16 particles with the inverse-cube repulsion 1/r³ in a periodic 2D cell

16 identical classical particles lie in a periodic cell of area 16, which is a √3 : 2 rectangle. They and their images interact by v(r) = 1/r³. Enclose e₀, the least value of the energy per particle e.

Bounds, including the one on the difference from the infinite crystal, are rounded outwards (lower ones down, upper ones up). Gaps come from the printed bounds.

The edges are 3.722, 4.298, and the wave exp(2πik·x) with indices (n₁ n₂) has k² = q/55.426, where q = 4n₁² + 3n₂². Take Ewald's split v = s + w with s = ∫ exp(−τr²) τ^(1/2) dτ/Γ(3/2) over τ > π, and let a hat denote the Fourier transform. Then e = b + ½ Σ s(r) + ½ Σ m ŵ(k). The first sum is over a particle's partners and images, averaged over particles, and the second over k ≠ 0, with m = |Σ exp(2πik·x)|²/256. The constant is b = [ŵ(0) − w(0)]/2 = 4.188790205. Both sums are nonnegative, so e₀ ≥ 4.188.

A Bravais lattice fits if its reciprocal basis has integer indices with determinant ±16. The best found are:
basis | q | first three r (partners) | ½ Σ s | ½ Σ m ŵ | e, at most
(2 4) (2 −4) | 64, 64 | 1.075 (6), 1.861 (6), 2.149 (6) | 0.1552407924 | 0.1023415530 | 4.44637256
(1 4) (4 0) | 52, 64 | 0.969 (2), 1.075 (2), 1.231 (2) | 0.1929 | 0.1219 | 4.5036
(0 4) (4 2) | 48, 76 | 0.931 (2), 1.171 (4), 1.762 (4) | 0.21994 | 0.13505 | 4.5438
(0 4) (4 1) | 48, 67 | 0.931 (2), 1.099 (2), 1.281 (2) | 0.2259 | 0.1384 | 4.554
None of 304 numerical descents beats the first.

Following Delsarte and Yudin, move a function g(x) = Σ g_k cos(2πk·x)/16 from the first sum to the second. Both stay nonnegative if g lies below s summed over images and g_k ≥ −ŵ(k), and the bound rises by [g₀ − g(0)]/2. Linear programs find g, and Taylor bounds on boxes prove the inequality. Gaps are relative to the 0.258 between b and the upper bound. Unused waves have g_k = 0, so their ½ Σ m ŵ is dropped, which is listed for the best trial on the same scale. The relaxed (dual) optimum can give an unused wave an impossible m ≤ −0.002, and the first with k² < 5.5 is named.
q up to | waves | lower bound | gap | dropped | violated | seconds
16 | 16 | 4.221 | 87% | 40% | m(2 1) = −0.50 | 0.2
36 | 32 | 4.327 | 46% | 40% | m(3 1) = −0.12 | 0.3
52 | 50 | 4.343 | 40% | 40% | m(4 2) = −0.0034 | 0.2
124 | 114 | 4.4463426 | 0.012% | under 0.1% | – | 0.4 (second of two passes)
183 | 166 | 4.4463428 | 0.012% | under 0.1% | – | 0.3
279 | 254 | 4.44637226 | 0.00012% | under 0.1% | – | 0.4 (second of two passes)
So 4.44637226 ≤ e₀ ≤ 4.44637256. The smallest gaps also reflect the solver's tolerance, which tightens from row to row.

Some waves of the best certificate, with m averaged over those related by symmetry (uncertified; 0 means zero within the solvers' tolerance):
indices | number | q | k | ŵ | ŵ + g_k | m, relaxed | m, trial
(0 1) | 2 | 3 | 0.233 | 5.46 | 6.05 | 0 | 0
(1 0) | 2 | 4 | 0.269 | 4.71 | 5.25 | 0 | 0
(1 1) | 4 | 7 | 0.355 | 3.22 | 3.61 | 0 | 0
(1 3) | 4 | 31 | 0.748 | 0.372 | 0.282 | 0 | 0
(3 0) | 2 | 36 | 0.806 | 0.253 | 0.145 | 0 | 0
(3 1) | 4 | 39 | 0.839 | 0.202 | 0.0935 | 0 | 0
(2 3) | 4 | 43 | 0.881 | 0.151 | 0.0437 | 0 | 0
(0 4) | 2 | 48 | 0.931 | 0.105 | 0.0018 | 0 | 0
(3 2) | 4 | 48 | 0.931 | 0.105 | 0.00043 | 0 | 0
(1 4) | 4 | 52 | 0.969 | 0.0787 | 3.9×10⁻⁵ | 0 | 0
(3 3) | 4 | 63 | 1.066 | 0.0365 | 3.3×10⁻⁵ | 0 | 0
(2 4) | 4 | 64 | 1.075 | 0.0341 | 0 | 1 | 1
(4 0) | 2 | 64 | 1.075 | 0.0341 | 0 | 1 | 1
(4 1) | 4 | 67 | 1.099 | 0.0278 | 3.3×10⁻⁵ | 0 | 0
(0 5) | 2 | 75 | 1.163 | 0.0162 | 0.00020 | 0 | 0
(4 2) | 4 | 76 | 1.171 | 0.0151 | 0.00014 | 0 | 0
(1 5) | 4 | 79 | 1.194 | 0.0124 | 0.00013 | 0 | 0
(3 4) | 4 | 84 | 1.231 | 0.00886 | 5.9×10⁻⁵ | 0 | 0
(2 5) | 4 | 91 | 1.281 | 0.00558 | 0.00079 | 0 | 0
(4 3) | 4 | 91 | 1.281 | 0.00558 | 0.019 | 0 | 0

The infinite triangular crystal has e = 4.4463725502. The trial matches that, and nothing in this cell is more than 3.0×10⁻⁷ lower.